24 free fermions in a polyomino of 14 squares

A · · · · · ·
B C D E F G H
I J K L M N ·

A to N are unit squares. Spinless fermions fill the lowest 24 levels λₙ of the continuum −∇² in their union, which has hard walls. Bound each level and the total energy. What would spin change?

Bounds are rounded outwards (lower ones down, upper ones up). Gaps and percentages come from the printed bounds.

With area 14, the Li–Yau bound on the sum is 2π×24²/14 ≥ 258.5. Cutting the region into rectangles, and freeing each side that isn't entirely wall, lowers every level. A rectangle's levels are π² times the sum of (half-waves/length)² along x and y:

piece | size | hard on | levels/π²
ABI | 1×3 | left, bottom, top | (1/2)² + (1/3)² = 13/36; (1/2)² + (2/3)² = 25/36; (1/2)² + 1 = 5/4; (1/2)² + (4/3)² = 73/36; (3/2)² + (1/3)² = 85/36; too high: (3/2)² + (2/3)² = 97/36
CDEFGJKLMN | 5×2 | bottom, top | 0 + (1/2)² = 1/4; (1/5)² + (1/2)² = 29/100; (2/5)² + (1/2)² = 41/100; (3/5)² + (1/2)² = 61/100; (4/5)² + (1/2)² = 89/100; 0 + 1 = 1; (1/5)² + 1 = 26/25; (2/5)² + 1 = 29/25; 1 + (1/2)² = 5/4; (3/5)² + 1 = 34/25; (4/5)² + 1 = 41/25; (6/5)² + (1/2)² = 169/100; 1 + 1 = 2; (7/5)² + (1/2)² = 221/100; 0 + (3/2)² = 9/4; (1/5)² + (3/2)² = 229/100; (2/5)² + (3/2)² = 241/100; (6/5)² + 1 = 61/25; too high: (3/5)² + (3/2)² = 261/100
H | 1×1 | right, bottom, top | (1/2)² + 1 = 5/4; too high: (3/2)² + 1 = 13/4

Hard partitions raise every level:

piece | size | levels/π²
A, H | 1×1 | 1 + 1 = 2; too high: 1 + 2² = 5
BCDEFGIJKLMN | 6×2 | (1/6)² + (1/2)² = 5/18; (1/3)² + (1/2)² = 13/36; (1/2)² + (1/2)² = 1/2; (2/3)² + (1/2)² = 25/36; (5/6)² + (1/2)² = 17/18; (1/6)² + 1 = 37/36; (1/3)² + 1 = 10/9; (1/2)² + 1 = 5/4; 1 + (1/2)² = 5/4; (2/3)² + 1 = 13/9; (7/6)² + (1/2)² = 29/18; (5/6)² + 1 = 61/36; 1 + 1 = 2; (4/3)² + (1/2)² = 73/36; (1/6)² + (3/2)² = 41/18; (1/3)² + (3/2)² = 85/36; (7/6)² + 1 = 85/36; (1/2)² + (3/2)² = 5/2; (3/2)² + (1/2)² = 5/2; (2/3)² + (3/2)² = 97/36; (4/3)² + 1 = 25/9; (5/6)² + (3/2)² = 53/18; too high: (5/3)² + (1/2)² = 109/36

Crouzeix–Raviart levels μₙ on triangles of diameter at most h give 1/λₙ ≤ 1/μₙ + (0.1893h)² (Liu). This proves λ₂₆ ≥ 30.3, which lets the Lehmann–Goerisch method turn 25 piecewise polynomial Ritz functions into lower bounds. Level by level, there are four lower bounds and two upper ones:

n | ≥ cut | ≥ enclosing 7×3 box | ≥ Liu | ≥ Lehmann | ≤ Ritz | ≤ partitioned
1 | 2.46 | 1.29 | 2.71 | 2.72241 | 2.72242 | 2.75
2 | 2.86 | 1.90 | 3.48 | 3.49052 | 3.49053 | 3.57
3 | 3.56 | 2.90 | 4.76 | 4.77550 | 4.77552 | 4.94
4 | 4.04 | 4.31 | 6.54 | 6.56574 | 6.56575 | 6.86
5 | 6.02 | 4.58 | 8.72 | 8.76927 | 8.76929 | 9.33
6 | 6.85 | 5.19 | 9.94 | 9.99904 | 9.99906 | 10.15
7 | 8.78 | 6.13 | 10.31 | 10.37441 | 10.37443 | 10.97
8 | 9.86 | 6.19 | 11.38 | 11.45013 | 11.45015 | 12.34
9 | 10.26 | 7.60 | 11.54 | 11.61050 | 11.61052 | 12.34
10 | 11.44 | 8.34 | 13.20 | 13.27288 | 13.27290 | 14.26
11 | 12.33 | 9.42 | 13.65 | 13.74072 | 13.74074 | 15.91
12 | 12.33 | 10.07 | 15.35 | 15.44698 | 15.44700 | 16.73
13 | 12.33 | 10.67 | 16.08 | 16.19262 | 16.19264 | 19.74
14 | 13.42 | 10.96 | 17.23 | 17.33413 | 17.33416 | 19.74
15 | 16.18 | 11.63 | 19.60 | 19.73920 | 19.73921 | 19.74
16 | 16.67 | 11.68 | 19.74 | 19.91631 | 19.91636 | 20.02
17 | 19.73 | 13.09 | 22.10 | 22.34388 | 22.34394 | 22.49
18 | 20.01 | 13.98 | 22.55 | 22.74760 | 22.74776 | 23.31
19 | 21.81 | 14.25 | 22.79 | 23.03729 | 23.03740 | 23.31
20 | 22.20 | 14.90 | 23.90 | 24.17444 | 24.17466 | 24.68
21 | 22.60 | 17.12 | 23.98 | 24.23512 | 24.23528 | 24.68
22 | 23.30 | 17.27 | 25.43 | 25.69491 | 25.69531 | 26.60
23 | 23.78 | 17.41 | 26.36 | 26.63685 | 26.63762 | 27.42
24 | 24.08 | 17.74 | 27.71 | 28.01627 | 28.01770 | 29.07

Below, bracketing sums the cut and partitioned columns, and the finer Liu row and the last row sum theirs. The other rows are separate runs. Rows with a polynomial degree use Lehmann–Goerisch and Ritz, on meshes that are plain or graded towards the re-entrant corners. Liu's totals are compared with the last upper bound.

method | size | total ≥ | total ≤ | gap/upper | time
bracketing | 3 and 3 pieces | 326 | 401 | 19% | –
Liu, h = 0.35 | 632 edges | 338.6 | – | 11% | 90 ms
Liu, h = 0.088 | 10592 edges | 379.0 | – | 0.86% | 2.0 s
degree 2 | 185 functions | no bound, as Ritz value 25 is 30.75 | 396.7 | – | 10 ms
degree 3 | 445 functions | 378.1 | 383.1 | 1.3% | 40 ms
degree 3, graded | 649 functions | 379.4 | 382.9 | 0.91% | 70 ms
degree 5, graded | 2461 functions | 382.2867 | 382.2904 | 0.00097% | 0.2 s

With spin ½, the 24 particles can share orbitals.

up, down | lower | upper | share of the polarized energy
23, 1 | 356.99 | 357.00 | 93%
22, 2 | 333.84 | 333.85 | 87%
21, 3 | 312.92 | 312.93 | 82%
20, 4 | 295.25 | 295.26 | 77%
19, 5 | 279.85 | 279.86 | 73%
18, 6 | 266.81 | 266.82 | 70%
17, 7 | 254.44 | 254.45 | 67%
16, 8 | 243.54 | 243.55 | 64%
15, 9 | 235.24 | 235.25 | 62%
14, 10 | 228.77 | 228.78 | 60%
13, 11 | 225.18 | 225.19 | 59%
12, 12 | 224.43 | 224.44 | 59%